Spectral gap of a quantum graph with seven vertices and 15 wires

The wires are AB, AC, AF, BC, BF, BG, CE, CF, CG, DE, EF, EG, FG of length 1; AD, DG of length 3. The Hamiltonian is −d²/dx², with ψ continuous and outgoing slopes that add up to zero at each vertex, so λ₁ = 0. Bound the gap λ₂. Does an extra wire raise it or lower it?

Bounds are rounded outwards (lower ones down, upper ones up). Percentages and ratios come from the printed bounds.

No single cut disconnects the graph, so rearrangement compares it with a ring of the same length 19: λ₂ ≥ 4π²/361 ≥ 0.109.

From above, take ψ linear on each wire, with A = −3, B = −5, C = −4, D = 12, E = 1, F = −4, G = −2.

wire | ℓ | ∫ψ′² | ∫ψ | ∫ψ²
AB | 1 | 4 | −4 | 49/3
AC | 1 | 1 | −7/2 | 37/3
AD | 3 | 75 | 27/2 | 117
AF | 1 | 1 | −7/2 | 37/3
BC | 1 | 1 | −9/2 | 61/3
BF | 1 | 1 | −9/2 | 61/3
BG | 1 | 9 | −7/2 | 13
CE | 1 | 25 | −3/2 | 13/3
CF | 1 | 0 | −4 | 16
CG | 1 | 4 | −3 | 28/3
DE | 1 | 121 | 13/2 | 157/3
DG | 3 | 196/3 | 15 | 124
EF | 1 | 25 | −3/2 | 13/3
EG | 1 | 9 | −1/2 | 1
FG | 1 | 4 | −3 | 28/3
all | 19 | 1036/3 | −2 | 1297/3

With its mean removed, λ₂ ≤ (1036/3)/(1297/3 − (−2)²/19) = 19684/24631 ≤ 0.7992.

On all such functions, ∫ψ′² − 0.78∫ψ² has the diagonal (1.773, 2.96, 3.7, −0.1533, 2.96, 3.7, 2.513) and the off-diagonals −1.13 for ℓ = 1 and −0.7233 for ℓ = 3. Of its pivots 1.77, 2.24, 1.45, −1.03, 5.17, 0.966, 1.75, one is negative, so these functions' gap exceeds 0.78. The rest of a general ψ vanishes at the vertices, adds its energy without a cross term, and costs at least π²/9. By Cauchy–Schwarz, 1/λ₂ ≤ 1/0.78 + 9/π², so λ₂ ≥ 0.4558. Dividing the wires into equal elements, the same two arguments give:

length | nodes | lower | upper | width/upper | time
1 | 11 | 0.599 | 0.639 | 6.3% | 1 ms
1/2 | 30 | 0.6051 | 0.6146 | 1.5% | 1 ms
1/4 | 68 | 0.6064 | 0.6088 | 0.39% | 6 ms
1/8 | 144 | 0.60672 | 0.60732 | 0.099% | 20 ms

On a wire of length ℓ, a solution of energy k² is fixed by its end values, which allows an exact count. The number of levels below k² is Σ⌊kℓ/π⌋ plus the number of negative Gaussian pivots of the vertex matrix with diagonal Σ cot kℓ and off-diagonals −1/sin kℓ.

Here every kℓ is below π, so only the pivots count.

k | pivots, A to G | count
0.77899 | 2.08, 3.08, 2.22, −3.43, 4.98, 1.10, 0.00091 | 1
0.779 | 2.08, 3.08, 2.22, −3.43, 4.98, 1.10, −0.0011 | 2

The count alone gives 0.606825 ≤ λ₂ ≤ 0.606841, and its lower bound is 5.6 times the first one.

An extra wire adds both a connection and some length. The same count is repeated for four of the 21 pairs of vertices, starting where the trial ψ differs most.

added | ℓ | trial ψ at its vertices | new λ₂ ≥ | new λ₂ ≤ | change of midpoint
BD | 1 | −5, 12 | 0.81881 | 0.81882 | +35%
BD | 3 | −5, 12 | 0.62386 | 0.62387 | +2.8%
BD | 8 | −5, 12 | 0.18214 | 0.18215 | −70%
BE | 1 | −5, 1 | 0.61612 | 0.61613 | +1.5%
BE | 3 | −5, 1 | 0.56751 | 0.56752 | −6.5%
BE | 8 | −5, 1 | 0.18416 | 0.18417 | −70%
AB | 1 | −3, −5 | 0.59088 | 0.59089 | −2.6%
AB | 3 | −3, −5 | 0.51981 | 0.51982 | −14%
AB | 8 | −3, −5 | 0.17552 | 0.17553 | −71%
BC | 1 | −5, −4 | 0.58447 | 0.58449 | −3.7%
BC | 3 | −5, −4 | 0.51422 | 0.51423 | −15%
BC | 8 | −5, −4 | 0.17828 | 0.17829 | −71%

Among these, the largest rise is 35%, for BD of length 1, and the largest fall is 71%, for AB of length 8.